Casimir bounds for Mn₇ as a vertex-sharing double cubane

Sites 1, 2, 3, 4 are Mn⁴⁺ (s = 3/2); sites 5, 6, 7 are Mn³⁺ (s = 2). H = Σ J Sᵢ·Sⱼ over 12 bonds (model values, cm⁻¹):
J = 40 on 4–5, 4–6, 4–7
J = 20 on 5–6, 5–7, 6–7
J = −20 on 1–2, 1–3, 1–4, 2–3, 2–4, 3–4
Bound E₀, the lowest of its 32,000 energies, by splitting H into solvable pieces.

Bounds are rounded outwards (lower ones down, upper ones up). Gaps, the slack and its shares come from the printed numbers.

If H is a sum of pieces, E₀ is at least the sum of their lowest eigenvalues. S(A) sums the spins on the sites A, so S(A)² = Σ s(s+1) + 2Σ Sᵢ·Sⱼ. Two such spins of sizes a and b, coupled to c (written a ⊗ b → c), have S(A)·S(B) = [c(c+1) − a(a+1) − b(b+1)]/2. Images are under the 36 symmetries generated by (6 7), (5 6), (2 3) and (1 2).

Minimizing each bond, E₀ ≥ −6×20×(3/2)×(3/2) − 3×40×(3/2)×(2 + 1) − 3×20×2×(2 + 1) = −1170. That would need S₅·S(4,6,7) = −4.5 − 2×6 = −16.5, below its minimum −13.

A star is a site with some of its neighbours. A linear program shares the couplings among stars:
  30 S₄·S(5,6,7) ≥ −30×(3/2)×(6 + 1) = −315
  10 S₅·S(4,6,7) ≥ −10×2×(11/2 + 1) = −130; likewise S₆·S(4,5,7) and S₇·S(4,5,6)
  −20 S₁·S₂ ≥ −20×(3/2)×(3/2) = −45; likewise S₁·S₃ and S₂·S₃
  −20 S₁·S₄ ≥ −20×(3/2)×(3/2) = −45; likewise S₂·S₄ and S₃·S₄
Pairs in several pieces get their full J: 30 + 10 = 40 on 4–5; 2×10 = 20 on 5–6 (and pairs equivalent by symmetry). So E₀ ≥ −315 − 3×130 − 3×45 − 3×45 = −975. No weights do better: ⟨Sᵢ·Sⱼ⟩ = 2.25 on 1–2, 1–3, 1–4, 2–3, 2–4, 3–4; −3.5 on 4–5, 4–6, 4–7; −4.75 on 5–6, 5–7, 6–7 obeys all such inequalities at this energy. But it makes S(4,5,6,7)² = 21.75 + 2×(−3×3.5 − 3×4.75) = −27.75, below its minimum 0.75.

Adding triangles and tetrahedra:
  20 S₄·S(5,6,7) ≥ −20×(3/2)×(6 + 1) = −210
  10 S(4,5,6,7)² ≥ 10×(1/2)×(3/2) = 7.5
  −20 S₁·S₂ ≥ −20×(3/2)×(3/2) = −45; likewise S₁·S₃ and S₂·S₃
  −20 S₁·S₄ ≥ −20×(3/2)×(3/2) = −45; likewise S₂·S₄ and S₃·S₄
Pairs in several pieces get their full J: 2×20 = 40 on 4–5 (and pairs equivalent by symmetry). Subtract the squares' s(s+1) terms, 10×3.75 + 30×6 = 217.5. So E₀ ≥ −210 + 7.5 − 3×45 − 3×45 − 217.5 = −690. Bicliques such as S(1,2)·S(3,4) gain nothing.

S(A)², S(B)² and S(A)·S(B) commute, so mixed pieces are solvable too, bonded or not:
  40 S₄·S(5,6,7) + 10 S(5,6,7)² is least at 3/2 ⊗ 3 → 3/2: 40×(−6) + 10×12 = −120
  −20 S₁·S₂ ≥ −20×(3/2)×(3/2) = −45; likewise S₁·S₃ and S₂·S₃
  −20 S₁·S₄ ≥ −20×(3/2)×(3/2) = −45; likewise S₂·S₄ and S₃·S₄
Subtract the squares' s(s+1) terms, 30×6 = 180. So E₀ ≥ −120 − 3×45 − 3×45 − 180 = −570.

Any state's mean energy bounds E₀ from above. A collinear state with 5, 6 down frustrates 4–7, 5–6 and gives −2×120 − 2×80 − 6×45 + 80 + 120 = −470. In a coupled state Sᵢ acts as gᵢS(A) (projection theorem), with g = 1 at first. Joining A to B adds the energy K times the product S(A)·S(B), where K = Σ J gᵢgⱼ over the bonds between them:
  Align S(1,2,3,4) to 6: g = 1/4, inner bonds −6×20×2.25 = −270.
  Align S(6,7) to 4: g = 1/2, inner bonds 20×4 = 80.
  S₅ with S(6,7), 2 ⊗ 4 → 3: product (12 − 6 − 20)/2 = −7, K = 2×20×(1/2) = 20, energy −140; g scales by (6 − 7)/12 = −1/12 and 13/12.
  S(1,2,3,4) with S(5,6,7), 6 ⊗ 3 → 3: product (12 − 42 − 12)/2 = −21, K = 40×(−1/12)×(1/4) + 2×40×(1/4)×(13/24) = 10, energy −210.
So E₀ ≤ −270 + 80 − 140 − 210 = −540, with S = 3.

method | certified E₀ | relative gap to −553.73
12 bonds | ≥ −1170.00 | 111%
+ 81 stars | ≥ −975.00 | 76%
+ 10 triangles and tetrahedra | ≥ −690.00 | 25%
+ 6 bicliques | ≥ −690.00 | 25%
7 pieces as above | ≥ −570.00 | 2.9%
SDP, ⟨O†O⟩ ≥ 0 for O linear in the spins (5 moments, <0.1 s) | ≥ −780.01 | 41%
SDP, O quadratic (33 moments, <0.1 s) | ≥ −554.38 | 0.12%
collinear | ≤ −470.00 | 15%
coupled | ≤ −540.00 | 2.5%
diagonalization (blocks ≤ 664, 0.3 s) | −553.74 to −553.73 | 0

Uncertified ⟨Sᵢ·Sⱼ⟩, averaged over images, in one of the degenerate ground states (coupled state in brackets): 2.25 (2.25) on 1–2, 2.13 (2.25) on 1–4, −1.93 (−1.75) on 4–5, −1.00 (−1.00) on 5–6. The last split's slack, −553.73 + 570 = 16.27, divides among its pieces by how far their means in that state (from unrounded correlations) exceed their minima:
piece | mean | minimum | share with images
40 S₄·S(5,6,7) + 10 S(5,6,7)² | −111.05 | −120 | 55%
−20 S₁·S₄ | −42.56 | −45 | 45%
−20 S₁·S₂ | −45 | −45 | 0%

Diagonalization finds S = 3 for the ground state. It puts other total spins, led by 4, above −543.91, so at least 9.82 cm⁻¹ higher.